18 spin-polarized electrons on Haldane's sphere at 2l = 34 with Coulomb repulsion

N = 18 spin-polarized electrons share the 35 orbitals of one Landau level on a sphere, a finite shell with l = 17. That is one flux quantum above the value 2l = 2 N − 3 of the Moore–Read ν = 1/2 state. With n_m the number of pairs of angular momentum 2l − m (m odd), and Haldane's pseudopotentials V_m as coefficients,
H = 0.4586 n₁ + 0.2909 n₃ + 0.2326 n₅ + 0.2012 n₇ + 0.181 n₉ + 0.167 n₁₁ + 0.1566 n₁₃ + 0.1486 n₁₅ + 0.1424 n₁₇ + 0.1374 n₁₉ + 0.1335 n₂₁ + 0.1304 n₂₃ + 0.1279 n₂₅ + 0.126 n₂₇ + 0.1246 n₂₉ + 0.1236 n₃₁ + 0.1231 n₃₃.
These are the rounded values for 1/r (in units of e²/εℓ) in the n = 0 Landau level, with r the chord in magnetic lengths ℓ and radius √17. There is no neutralizing background. Bound the ground-state energy E.

Bounds are rounded outwards (lower ones down, upper ones up), and the certificate's constant down. Gaps come from the printed numbers.

The 17 numbers n_m ≥ 0 sum to 153. Spread evenly over the pair states they give 32.458, the mean energy of all 4.5×10⁹ states. The occupations 11000001111111100000000111111100001 of the L_z orbitals give E ≤ 31.180. An unrestricted determinant (0.7 s) gives E ≤ 31.033. Gaps to the best upper bound are given as shares of the 1.425 gained below that mean.

Minimizing ⟨H⟩ over mean n_m, under conditions that every state obeys, bounds E from below. The rank-k density multipole has the square G_k = 18 + 2 Σ R_k(m) n_m ≥ 0, where the 6j symbol in R_k(m) = 35(−1)^m{17 17 34−m; 17 17 k} makes it a polynomial in x = (34 − m)(35 − m)/612 − 1: R₁ = x, R₂ = (612 x² + x − 204)/407. The 17 holes form h_m = n_m − (1/35) w_m ≥ 0 pairs in a channel of w_m states, so n₁ ≥ 67/35, n₃ ≥ 9/5, n₅ ≥ 59/35 and so on.
With G₁ alone, the minimum 26.075 has n₉ ≈ 37.47 and n₁₁ ≈ 115.53, where R₁ ≈ 0.062, −0.098 and G₁ = 0. Dually, with rounded multipliers, every V_m ≥ 0.1755 + 0.0874 R₁, and Σ R_k n_m ≥ −9, so E ≥ 153·0.1755 − 9·0.0874 ≥ 26.064.
With G₁ and G₂ alone, the minimum 28.101 has n₅ ≈ 8.68, n₇ ≈ 106.48 and n₃₃ ≈ 37.84, where R₂ ≈ −0.233, −0.417, 0.990 and G₁ = G₂ = 0. Dually, again with rounded multipliers, every V_m ≥ 0.1935 + 0.1197 R₁ + 0.0493 R₂, so E ≥ 153·0.1935 − 9·0.1690 ≥ 28.084.
With G₁, …, G₃ alone, the minimum 29.387 has n₃ ≈ 14.21, n₅ ≈ 65.21, n₁₉ ≈ 67.33 and n₂₁ ≈ 6.25, where R₃ ≈ −0.332, −0.449, 0.353, 0.190 and G₁ = G₂ = G₃ = 0.
With G₁, …, G₄ alone, the minimum 29.834 has n₃ ≈ 35.97, n₅ ≈ 28.18, n₁₃ ≈ 2.72, n₁₅ ≈ 70.12 and n₃₃ ≈ 16.02, where R₄ ≈ −0.431, −0.167, 0.173, −0.068, 0.967 and G₁ = G₂ = G₃ = G₄ = 0.
Each row gives the bound, and the multipole that its minimum violates most, both from unrounded n_m.
conditions | E ≥ | gap | worst multipole | time
G_k, k ≤ 1 | 26.075 | 348% | G₂ = −132 | <1 ms
G_k, k ≤ 2 | 28.101 | 206% | G₃ = −133 | 1 ms
G_k, k ≤ 3 | 29.387 | 116% | G₄ = −77 | 2 ms
G_k, k ≤ 4 | 29.834 | 84% | G₅ = −61 | 2 ms
G_k, k ≤ 5 | 29.984 | 74% | G₁₄ = −32 | 3 ms
G_k, k ≤ 6 | 30.055 | 69% | G₁₅ = −20 | 6 ms
G_k, k ≤ 8 | 30.055 | 69% | G₁₅ = −20 | 10 ms
G_k, k ≤ 10 | 30.056 | 69% | G₁₅ = −17 | 7 ms
G_k, k ≤ 12 | 30.056 | 69% | G₁₃ = −18 | 10 ms
G_k, k ≤ 16 | 30.145 | 62% | G₂₅ = −8.3 | 40 ms
G_k, k ≤ 20 | 30.149 | 62% | G₂₅ = −4.5 | 60 ms
G_k, k ≤ 28 | 30.153 | 62% | G₃₂ = −1.8 | 90 ms
G_k, k ≤ 34 | 30.154 | 62% | all ≥ 0 | 80 ms
all G_k, holes | 30.156 | 62% | all ≥ 0 | 0.1 s
Onsager's choice, subtracting the potential's own multipole expansion, gives 27.798 (gap 227%).

A rounded certificate for the full linear program subtracts
0.0917 G₁ + 0.0658 G₂ + 0.0403 G₃ + 0.0196 G₄ + 0.006 G₅ + 0.0004 G₁₁ + 0.0032 G₁₂ + 0.0064 G₁₃ + 0.0076 G₁₄ + 0.0068 G₁₅ + 0.0039 G₁₆ + 0.0009 G₂₅ + 0.0001 G₃₂ + 0.0006 h₇ + 0.0022 h₁₉ + 0.0018 h₃₁
from H, leaving the constant −4.545349 and pair energies ≥ 0.226739. So E ≥ 153·0.226739 − 4.545349 ≥ 30.145. The best trial state's excess of 0.888 over that sits, by unrounded values, in G₃ (22%), G₂ (20%), G₄ (15%), G₁ (10%), G₅ (6%) and G₁₄ (6%), with the other 21% in smaller terms. The unrounded certificate, which isn't printed, proves the stronger 30.156.

For cubic O, O†O + OO† has no three-body part, so it constrains the n_m too. Its positivity for O = a†a†a† (T1: 47 blocks up to 6×6, 80 ms) gives 30.414 (gap 43%). Adding O = a†a†a (T2: 51 blocks up to 17×17, 0.3 s) gives 30.544 (gap 34%). In all, 30.544 ≤ E ≤ 31.033, with the lower bound from the run with T2, whose own certificate isn't printed.

The mean n_m for m ≤ 19 at each optimum, and the structure factor from all the unrounded n_m (uncertified):
m | x | spread evenly | linear program | + T1, T2 | best trial
1 | 0.83 | 17.23 | 2.81 | 7.16 | 10.66
3 | 0.62 | 16.20 | 36.50 | 25.70 | 20.69
5 | 0.42 | 15.17 | 12.09 | 15.88 | 16.26
7 | 0.24 | 14.14 | 1.57 | 10.14 | 11.54
9 | 0.06 | 13.11 | 14.15 | 11.82 | 12.39
11 | −0.10 | 12.09 | 16.72 | 14.12 | 14.11
13 | −0.25 | 11.06 | 23.40 | 13.72 | 13.28
15 | −0.38 | 10.03 | 5.50 | 11.17 | 10.50
17 | −0.50 | 9.00 | 4.43 | 8.39 | 7.92
19 | −0.61 | 7.97 | 0.89 | 6.78 | 6.81
G_k/18 for k = 1, …, 12, linear program: 0, 0, 0, 0, 0, 0.24, 3.16, 2.44, 0.26, 1.24, 0, 0.
+ T1, T2: 0.00, 0.03, 0.10, 0.21, 0.32, 0.95, 1.80, 1.18, 0.89, 0.65, 0.47, 0.35.
Best trial: 0.05, 0.15, 0.26, 0.39, 0.52, 0.65, 1.42, 0.85, 0.65, 0.63, 0.54, 0.48.

Adding ⟨H⟩ ≤ 31.033 and extremizing each quantity proves that every ground state has 7.07 ≤ ⟨n₁⟩ ≤ 13.35, 9.09 ≤ ⟨n₃⟩ ≤ 27.17, 1.99 ≤ ⟨G₇⟩ ≤ 43.11 and G₁ ≤ 5.57. As L(L + 1) = 306 G₁, its angular momentum is L ≤ 40, out of a possible 153.